Closed-form bounds for a C₂₁H₁₅ radical with four hexagons in the Hubbard model

The molecule is C₂₁H₁₅, with the SMILES [CH2]c1cc2ccc3ccccc3c2cc1-c1ccccc1. Its 21 carbons, numbered in that order, have one π orbital each, and the 24 bonds are 1–2–…–21, 2–15, 4–13, 7–12 and 16–21. The Hamiltonian is H = −t Σ hᵢⱼ + U Σ nᵢ↑nᵢ↓, where hᵢⱼ = Σσ (c†ᵢσ cⱼσ + h.c.) hops along a bond. Here t = 1 and U = 2.4, so energies are in units of t.

We bracket E₀, the lowest energy of this finite lattice model with 21 π electrons, from the bond graph and its spectrum. Working figures are rounded, while bounds come from interval arithmetic.

Bounds are rounded outwards (lower ones down, upper ones up), and working figures to the nearest. Gaps and percentages come from the printed bounds, and a percentage after “at least” is rounded down.

The graph is bipartite, with the 11 atoms 1, 3, 5, 7, 9, 11, 13, 15, 17, 19 and 21 on one sublattice and 10 on the other, so by Lieb's theorem the ground state has spin 1/2. Its adjacency matrix A has one zero eigenvalue, and the others are ±x, where y = x² solves y¹⁰ − 24y⁹ + 242y⁸ − … + 196 = 0. So x = 2.48651, 2.21538, 1.93278, 1.59913, 1.41421, 1.27065, 1 (twice), 0.83957 and 0.54504. Dropping the repulsion gives E₀ ≥ −2Σx ≥ −28.607.

At half filling the repulsion equals 1.2Σ(nᵢ − 1)². Give each atom all of its repulsion and half of each hop. Its d neighbours act as one orbital with hopping √d/2, so that star's lowest energy is 0.6 − √(0.36 + d). With one of degree 1, 13 of degree 2 and seven of degree 3, E₀ ≥ −0.5662 − 13×0.9363 − 7×1.2331 = −21.3698.

Langer and Mattis's bound splits H − 12.6 by spin, into two copies of Tσ + 0.6Σsᵢ(nᵢσ − ½), where Tσ is one spin's hopping and sᵢ = 2nᵢ,−σ − 1 = ±1 is conserved. With s the diagonal matrix of those signs, each is at least −½tr√(A² + 0.36 − 0.6(As + sA)). Changing sign on one sublattice reverses only the last term, so by concavity it can be dropped:
E₀ ≥ 12.6 − tr√(A² + 0.36) ≈ 12.6 − 2(2.5579 + 2.2952 + 2.0238 + 1.7080 + 1.5362 + 1.4052 + 2×1.1662 + 1.0319 + 0.8106) − 0.6 = −19.4024, and the certified bound is E₀ ≥ −19.403.

Counting closed walks avoids the eigenvalues. From tr A² = 48, Jensen's inequality gives E₀ ≥ 12.6 − 21√(16/7 + 0.36) ≥ −21.558. The graph has 24 bonds, 34 two-bond paths, 48 three-bond paths, seven three-armed stars and four 6-cycles, so tr A⁴ = 2×24 + 4×34 = 184 and tr A⁶ = 2×24 + 12×34 + 6×48 + 12×7 + 12×4 = 876. The Gauss rule with these moments of y = x² has nodes at the roots of 390y² − 2391y + 2048, 1.0294 and 5.1014, with weights 14.5209 and 6.4791. It can only overestimate √(y + 0.36), whose fourth derivative is negative, so E₀ ≥ −19.658, which recovers 88% of the 2.155 that Jensen lost.

For upper bounds, let the two spins fill the negative levels of −A with opposite staggered potentials ±Δ. At Δ = 0.5, with ω = √(x² + Δ²), each eigenvalue ±x contributes −x²/ω to the hopping energy and Δ/ω to the total staggered moment.

x | eigenvalues | ω | x²/ω | Δ/ω
2.48651 | 2 | 2.5363 | 2.4377 | 0.1971
2.21538 | 2 | 2.2711 | 2.1610 | 0.2202
1.93278 | 2 | 1.9964 | 1.8712 | 0.2505
1.59913 | 2 | 1.6755 | 1.5262 | 0.2984
1.41421 | 2 | 1.5000 | 1.3333 | 0.3333
1.27065 | 2 | 1.3655 | 1.1824 | 0.3662
1.00000 | 4 | 1.1180 | 0.8945 | 0.4472
0.83957 | 2 | 0.9772 | 0.7213 | 0.5117
0.54504 | 2 | 0.7396 | 0.4017 | 0.6760
0.00000 | 1 | 0.5000 | 0.0000 | 1.0000

The hopping energy is −26.8476, and the moment per atom is m = 0.40455. Each atom's double occupancy is (1 − mᵢ²)/4, and uneven moments only lower the total, so this spin-density wave's repulsion is at most 12.6(1 − m²) ≈ 10.5379, and E₀ ≤ −16.309. A self-consistent unrestricted determinant reaches −16.420, with |n↑ − n↓| = 0.76 (1), 0.49 (3), 0.39 (14), 0.38 (5, 6), 0.35 (15), 0.34 (8), 0.33 (11), 0.32 (2), 0.31 (10), 0.30 (9, 13, 17, 21), 0.29 (19), 0.27 (4, 18, 20), 0.25 (12) and 0.24 (7, 16) on the atoms in brackets.

A product of singlets puts the six-electron ground state on the hexagons {2, 3, 4, 13, 14, 15}, {7, 8, 9, 10, 11, 12} and {16, 17, 18, 19, 20, 21} (at most −4.9928 each) and the two-electron one on 5–6 (1.2 − √5.44 = −1.1324), and leaves one electron on atom 1. The other five bonds average to zero, so E₀ ≤ −16.110.

With the unrestricted determinant, −19.403 ≤ E₀ ≤ −16.420, a gap of 18% of that state's binding energy from separate atoms. A matrix-product state of bond dimension 200 reaches −18.174, so at least 58% of that gap is on the upper side. Redoing the closed-form constructions at other U gives:

U | E₀ ≥ | ≤ spin-density wave | ≤ product of singlets | gap to the best of these
0.5 | −26.239 | −25.987 | −23.591 | 0.97%
1 | −24.129 | −23.376 | −21.364 | 3.2%
2 | −20.596 | −18.223 | −17.464 | 13%
4 | −15.590 | −11.020 | −11.834 | 32%
8 | −10.102 | −5.861 | −6.616 | 53%
16 | −5.686 | −2.982 | −3.427 | 66%